The electric field gradient at S in cyclic S₃ from density matrices under an energy cap

S₃ is an equilateral triangle in the yz plane with a vertex on the z axis. It has S–S = 2.12 Å. Ĥ is the Coulomb Hamiltonian of 10 electrons (38 more are frozen) in 8 orbitals: 2a₂″² 6e′⁴ 2e″⁴ of Hartree–Fock (RHF) in cc-pVDZ, and the 3 virtual combinations closest to the STO-3G space. Its rounded integrals define a finite-basis problem, not the continuum one. Energies are in mEh, with totals counted from E(RHF) = −1192.552 Eh. The Fock levels are 2a₂″ −531, 6e′ −475, 2e″ −360, 2a₂′ 105 and 7e′ 198. Percentages are uncertified weights of vectors in excitations i → a of the RHF determinant (only the largest are listed).

ψ is the lowest of 318 ¹A₁ states (in C₂v), and A is the electric field gradient at S, Σq(3x² − r²)/r⁵ over all other charges q, about that nucleus, averaged over the 3 such atoms (in a.u.). Operators are projected on these states. Enclose ⟨A⟩ in ψ by semidefinite programs over the 319 elements of the one- and two-electron density matrices, given the electron number N, the spin S and an upper bound U on the energy. Bounds are rounded outwards. Widths are taken from the printed bounds; other table entries, intermediate steps and diagnostics use unrounded values.

The one-electron matrix of A has the rounded eigenvalues −1.34 (×2), −1.12, 0.62 (×2), 1.14, 1.19 (×2), and the nuclei and frozen electrons add 1.24. Filling the unrounded ones from either end with 5 pairs gives A₋ = −3.9 ≤ A ≤ A₊ = 10.8. Shell by shell, RHF gives 1.236 (nuclei and frozen electrons) − 2×1.121 (2a₂″) + 4×0.624 (6e′) − 4×1.339 (2e″) ≈ −3.87. Every state has ⟨O†O⟩ ≥ 0 for O ~ aa (D), a†a† (Q) and a†a (G), and ⟨O†O + OO†⟩ ≥ 0 for aaa (T1) and a†aa (T2). For O ~ a†a that keep its spin and spatial symmetry, the eigenstate ψ also obeys 5 Brillouin equations ⟨[Ĥ, O]⟩ = 0 (B) and, being the lowest, stability, ⟨[O†, [Ĥ, O]]⟩ ≥ 0 (St). So ⟨A⟩ lies between the extremes of A over all density matrices that pass these tests and have ⟨Ĥ⟩ ≤ U; no gap is needed. With U = −34.75, from full CI, verified dual solutions give these intervals, whose widths are in units of 0.0611, the distance from RHF's −3.8684 to the uncertified true −3.8073:
conditions | largest block | seconds | energy ≥ | ⟨A⟩ | width
D and occupations ≤ 2 | 13 | 0.091 | −2325 | [−3.9, 10.8] | 240
DQ | 13 | 0.14 | −491 | [−3.9, 5.0] | 150
DQG | 18 | 0.26 | −40.8 | [−3.85, −3.54] | 5.1
DQG + B | 18 | 0.26 | −40.8 | [−3.84, −3.54] | 4.9
DQG + T1 + T2 | 132 | 5.6 | −35.00 | [−3.820, −3.785] | 0.57
DQG + T1 + T2 + B | 132 | 6.2 | −35.00 | [−3.818, −3.786] | 0.52

B removes 3.2% of the DQG width. It cannot raise the energy bound, since the relaxed set is closed under orbital rotations. T1 and T2 take the distance from that bound to U from 6.05 to 0.25, for which a square-root law predicts a width of 0.31×√(0.25/6.05) ≈ 0.063; it is 0.035. Keeping occupations between 0 and 2, DQG + B gives [−3.85, −3.50] without D, [−3.85, −2.85] without Q and [−3.9, 5.0] without G.

On states of this N and S, with the squares O†O sorted by O's spin, the DQG certificates read, with rounded multipliers, A + 3.85 ⪰ 0.00481(U − Ĥ) + squares, whose mean in ψ includes 41% from singlet G, 21% from triplet G and 17% from triplet D; and −3.54 − A ⪰ 0.0242(U − Ĥ) + squares, whose mean in ψ includes 36% from singlet G, 24% from singlet Q and 19% from triplet Q. DQG's extreme one-electron density matrices (uncertified) differ most in:
element | of A | at the minimum | in ψ | at the maximum
6e′–7e′ | 0.06 | −0.048 | 0.001 | 0.027
2a₂′ | 1.14 | 0.032 | 0.051 | 0.103
2e″ (one orbital) | −1.34 | 1.999 | 1.997 | 1.951
7e′ (one orbital) | 1.19 | 0.012 | 0.018 | 0.050
The minimum has |⟨[Ĥ, O]⟩| = 39 for the rotation of 6e′ into 7e′, and a violated doublet T2 condition, led by a†(6e′) a(6e′) a(2a₂′). The maximum has |⟨[Ĥ, O]⟩| = 11 for the rotation of 6e′ into 7e′, and a violated doublet T2 condition, led by a†(2a₂′) a(7e′) a(6e′).

Looser caps give these intervals, beside the extremes over genuine states under the same cap:
cap U | all ¹A₁ states (uncertified) | DQG | DQG + B | DQG + B + St
none | – | [−3.9, 10.8] | [−3.9, 10.8] | [−3.9, 10.8]
0 (RHF) | [−3.89, −3.22] | [−3.9, −2.8] | [−3.9, −2.8] | [−3.9, −2.8]
−33.6 (CISD) | [−3.835, −3.764] | [−3.85, −3.52] | [−3.85, −3.52] | [−3.85, −3.52]
−34.75 (full CI) | [−3.8104, −3.8040] | [−3.85, −3.54] | [−3.84, −3.54] | [−3.84, −3.54]

The RHF value, −3.8684, is first excluded by DQG, and DQG + T1 + T2 + B proves that correlation in this space raises ⟨A⟩ by 0.050 to 0.083 a.u. ⟨A⟩ is negative, as DQG is the first to prove.